Ising model on the triangles-in-kagome lattice, with J₁, J₁′, J₂′ and J₃

The infinite triangles-in-kagome lattice has sites (2,0), (0,2), (2,2) of type A and (−1,−1), (2,−1), (1,1), (2,1), (−1,2), (1,2) of type B, repeated with periods (4,0) and (0,4), with metric R² = x² + xy + y². Each site has a spin σ = ±1, and H = Σ J σᵢσⱼ, counting each pair once, with couplings labelled by symmetry class.

class | R² | example | pairs per site
1 | 1 | (2,0) to (1,1), A–B | 4/3
1′ | 1 | (1,1) to (2,1), B–B | 2/3
2′ | 3 | (2,−1) to (1,1), B–B | 2/3
3 | 4 | (2,0) to (0,2), A–A | 2/3

Bound the ground-state energy per site, E₀, for (J₁, J₁′, J₂′, J₃) = (−20, 21, −9, 5), (3, 3, 1, −2), (3, −2, 2, 2) and (3, 3, −1, 1).

With spatial averages C = ⟨σᵢσⱼ⟩, the energy per site is E = (4/3)J₁C₁ + (2/3)J₁′C₁′ + (2/3)J₂′C₂′ + (2/3)J₃C₃. An inequality that holds in every state of a small cluster can be averaged over all the cluster's symmetry images. That makes it a linear constraint on these moments in any configuration, periodic or not. Below, a, b, c, … are the values on a cluster's sites, in order, and brackets give the classes of their pairs. Each step adds a constraint that the last optimum violates, and minimizes E again. The steps were picked from a wider search, with the final certificate known.

For (−20, 21, −9, 5), E = −(80/3)C₁ + 14C₁′ − 6C₂′ + (10/3)C₃. Term by term, E ≥ −50 at the moments (C₁, C₁′, C₂′, C₃) = (1, −1, 1, −1).
On the equilateral triangle a (2,0), b (1,1), c (2,1) [ab, ac in class 1; bc in 1′], ⟨(b+c−a)²⟩ = 3 − 4C₁ + 2C₁′ ≥ 1, as the sum is odd, so L₁ = 1 − 2C₁ + C₁′ ≥ 0. It was −2 at the last optimum; now linear programming gives E ≥ −70/3 at (0, −1, 1, −1).
On the equilateral triangle a (2,0), b (0,2), c (2,2) [all pairs in class 3], (a+b+c)² ≥ 1 gives L₂ = 1 + 3C₃ ≥ 0. It was −2; now E ≥ −190/9 at (0, −1, 1, −1/3).
On (1,1), (2,1), (1,2) [all pairs in class 1′], (a+b+c)² ≥ 1 gives L₃ = 1 + 3C₁′ ≥ 0. It was −2; now E ≥ −62/3 at (1/3, −1/3, 1, −1/3).
The certificate is E + 62/3 = (40/3)L₁ + (10/9)L₂ + (2/9)L₃ + 6(1 − C₂′), in which no term is negative. From above, a search of periodic cells suggests σ = −1 only at (2,−2), (3,−2), (0,2), (1,2), (2,3), (3,3), (2,4), (1,5), (2,5), with periods (4,0), (−4,8) (18-site cell). Per cell 8 of 24, 8 of 12, 0 of 12 and 8 of 12 pairs are antiparallel, which matches the optimum, so E₀ = −62/3.
Relative to the ordering energy (a uniformly random configuration’s energy minus this one’s), 62/3, the gap went 142%, 13%, 2.2%, 0, and dropping one constraint reopens it to 86% (L₁), 11% (L₂) or 2.2% (L₃). As C₁ = 1/3 − (1/2)L₁ + (1/6)L₃, any configuration within ε of E₀ has 1/3 − (3/80)ε ≤ C₁ ≤ 1/3 + (3/4)ε.

For (3, 3, 1, −2), E = 4C₁ + 2C₁′ + (2/3)C₂′ − (4/3)C₃. With L₁ to L₃, E ≥ −20/3 at (−1, −1/3, −1, 1).
On the sites of L₁, (a+b+c)² ≥ 1 gives L₄ = 1 + 2C₁ + C₁′ ≥ 0. It was −4/3; now E ≥ −4 at (−1, 1, −1, 1).
On (2,−1), (2,0), (1,1) [ab, bc in 1; ac in 2′], (a+b+c)² ≥ 1 gives L₅ = 1 + 2C₁ + C₂′ ≥ 0. It was −2; now E ≥ −32/9 at (−1/3, −1/3, −1/3, 1).
The certificate is E + 32/9 = (2/9)L₃ + (4/3)L₄ + (2/3)L₅ + (4/3)(1 − C₃). Take σ = −1 only where x + y ≡ 1 mod 2 (9-site cell). Per cell 8 of 12, 4 of 6, 4 of 6 and 0 of 6 pairs are antiparallel, which matches the optimum, so E₀ = −32/9.
Relative to the ordering energy, 32/9, the gap went 88%, 13%, 0, and dropping one constraint reopens it to 13% (L₃), 50% (L₄) or 13% (L₅). For general couplings the multipliers are (2J₁′ + 2J₂′ − 2J₁)/9 on L₃, (2J₁ − 2J₂′)/3 on L₄, 2J₂′/3 on L₅ and −2J₃/3 on (1 − C₃). Varying J₁′ alone, the proof holds for J₁′ ≥ 2. Below 2 the structure is beaten by σ = −1 on type A and σ = +1 on type B, with moments (−1, 1, 1, 1).

For (3, −2, 2, 2), E = 4C₁ − (4/3)C₁′ + (4/3)C₂′ + (4/3)C₃. With L₁ to L₅, E ≥ −40/9 at (−1, 1, 1, −1/3).
On (2,0), (1,1), (0,2) [ab, bc in 1; ac in 3], (a+b+c)² ≥ 1 gives L₆ = 1 + 2C₁ + C₃ ≥ 0. It was −4/3; now E ≥ −32/9 at (−1/3, 1, −1/3, −1/3).
The certificate is E + 32/9 = (2/9)L₂ + (4/3)L₅ + (2/3)L₆ + (4/3)(1 − C₁′). Take σ = −1 only at (2,−2), (3,−2), (2,−1), (3,−1), (1,1), (2,1), (0,2), (1,2), (2,4), with periods (4,0), (−4,8) (18-site cell). Per cell 16 of 24, 0 of 12, 8 of 12 and 8 of 12 pairs are antiparallel, which matches the optimum, so E₀ = −32/9.
Relative to the ordering energy, 32/9, the gap went 25%, 0, and dropping one constraint reopens it to 13% (L₂), 50% (L₅) or 25% (L₆). The simpler choice of σ = −1 on type A and σ = +1 on type B has moments (−1, 1, 1, 1), so the certificate's nonzero term is L₂ = 4, and it lies (2/9)·4 = 8/9 above the lower bound.

For (3, 3, −1, 1), E = 4C₁ + 2C₁′ − (2/3)C₂′ + (2/3)C₃. With L₁ to L₆, E ≥ −26/9 at (−1/3, −1/3, 1, −1/3).
The certificate is E + 26/9 = (2/9)L₂ + 2L₄ + (2/3)(1 − C₂′). Take σ = −1 only where 2x + y ≡ 0, 2, 3, 5 mod 8 (18-site cell). Per cell 16 of 24, 8 of 12, 0 of 12 and 8 of 12 pairs are antiparallel, which matches the optimum, so E₀ = −26/9.
Relative to the ordering energy, 26/9, dropping one constraint reopens the gap to 62% (L₄). Dropping just L₂ costs nothing. For general couplings the multipliers are (2J₁′ + 2J₃ − 2J₁)/9 on L₂, 2J₁′/3 on L₄, (2J₁ − 2J₁′)/3 on L₆ and −2J₂′/3 on (1 − C₂′). Varying J₃ alone, the proof holds for J₃ ≥ 0. Below 0 the structure is beaten by σ = −1 on type A and σ = +1 on type B, with moments (−1, 1, 1, 1).

The searches whose results were kept took 0.5 s.